A Delsarte–Yudin test of the axes through the tensor product of simplices with 3, 3 and 5 vertices as a ground state of exp(−4r²) on ℝP¹⁵

N = 45 undirected axes in ℝ¹⁶ act as classical particles. Two at an angle θ have the distance r = sin θ. The energy E sums exp(−4r²) over all 990 pairs, and E₀ is its minimum. The candidate is the axes through the tensor products of unit vectors to the vertices of regular simplices of 3, 3 and 5 points.

Bounds are rounded outwards (lower ones down, upper ones up). Unlike other decimals, differences from a bound (also as percentages) use its printed value.

Inner products multiply. Changing a factor contributes −1/2, −1/2 and −1/4 respectively, in 2, 2 and 4 ways. For axes these inner products are squared.

With t = cos²θ, a pair has f(t) = exp(4t − 4). The zonal polynomials of ℝP¹⁵ are P₁ = (16t − 1)/15, P₂ = (120t² − 36t + 1)/85, P₃ = (704t³ − 440t² + 60t − 1)/323, … Decimals are calculated from unrounded values, and then rounded.
t | partners n | f | P₁ | P₂ | P₃
1/256 | 16 | 0.018604 | −1/16 | 83/8192 | −0.0023910
1/64 | 16 | 0.019497 | −1/20 | 239/43520 | −685/1323008
1/16 | 8 | 0.023518 | 0 | −5/544 | 77/20672
1/4 | 4 | 0.049787 | 1/5 | −1/170 | −5/646
So E/N = ½ Σ n f = 0.49845. The candidate's structure factors S_k = 1 + Σ n P_k are S₁ = 0, S₂ = 10035/8704, S₃ = 0.95230, so it's a 1-design. Any configuration's S_k are sums of squares, and for h = Σ c_k P_k,
2E/N = 45c₀ − h(1) + Σ n (f − h) + Σ_(k≥1) c_k S_k.
A bound needs h ≤ f and c₁, c₂, … ≥ 0.

Interpolating f at its own 1/256, 1/256, 1/64, 1/64, 1/16, 1/16, 1/4, 1/4 gives Newton coefficients 0.018604, 0.074416, 0.15119, 0.20316, 0.21204, 0.17449, 0.13292, 0.083731, and h = 0.025158 + 0.13951 P₁ + 0.26713 P₂ + 0.26974 P₃ + 0.17109 P₄ + 0.072664 P₅ + 0.019747 P₆ + 0.0026447 P₇. It proves E₀/N ≥ 0.0822, and misses the candidate by (c₂S₂ + c₃S₃ + c₄S₄ + c₅S₅ + c₆S₆ + c₇S₇)/2 ≈ 0.416.

With S₁ = 0 the 44 partners have the mean t = 29/704, so Jensen's inequality suggests a tangent nearby. At t = 1/20, f = 0.022371 and f′ = 0.089483, so the tangent is h = 0.023489 + 0.08389 P₁. The slack f − h = (t − 1/20)² f⁽²⁾(ξ)/2 is nonnegative, like every derivative of f. Hence E₀/N ≥ (45c₀ − h(1))/2 ≈ (45 × 0.023489 − 0.10738)/2, and
0.4748 ≤ E₀/N ≤ 0.4985.

These bounds differ by 0.0237, which is 43% of the 0.0550 saved over random positions. Of the slack, 12.1% comes from t = 1/256, 6.8% from t = 1/64, 0.5% from t = 1/16 and 80.6% from t = 1/4. The candidate is not a ground state: numerical descent reaches a verified E/N ≤ 0.4760, which is below the candidate's E/N by 0.0225, or 95% of the gap. So 0.4748 ≤ E₀/N ≤ 0.4760.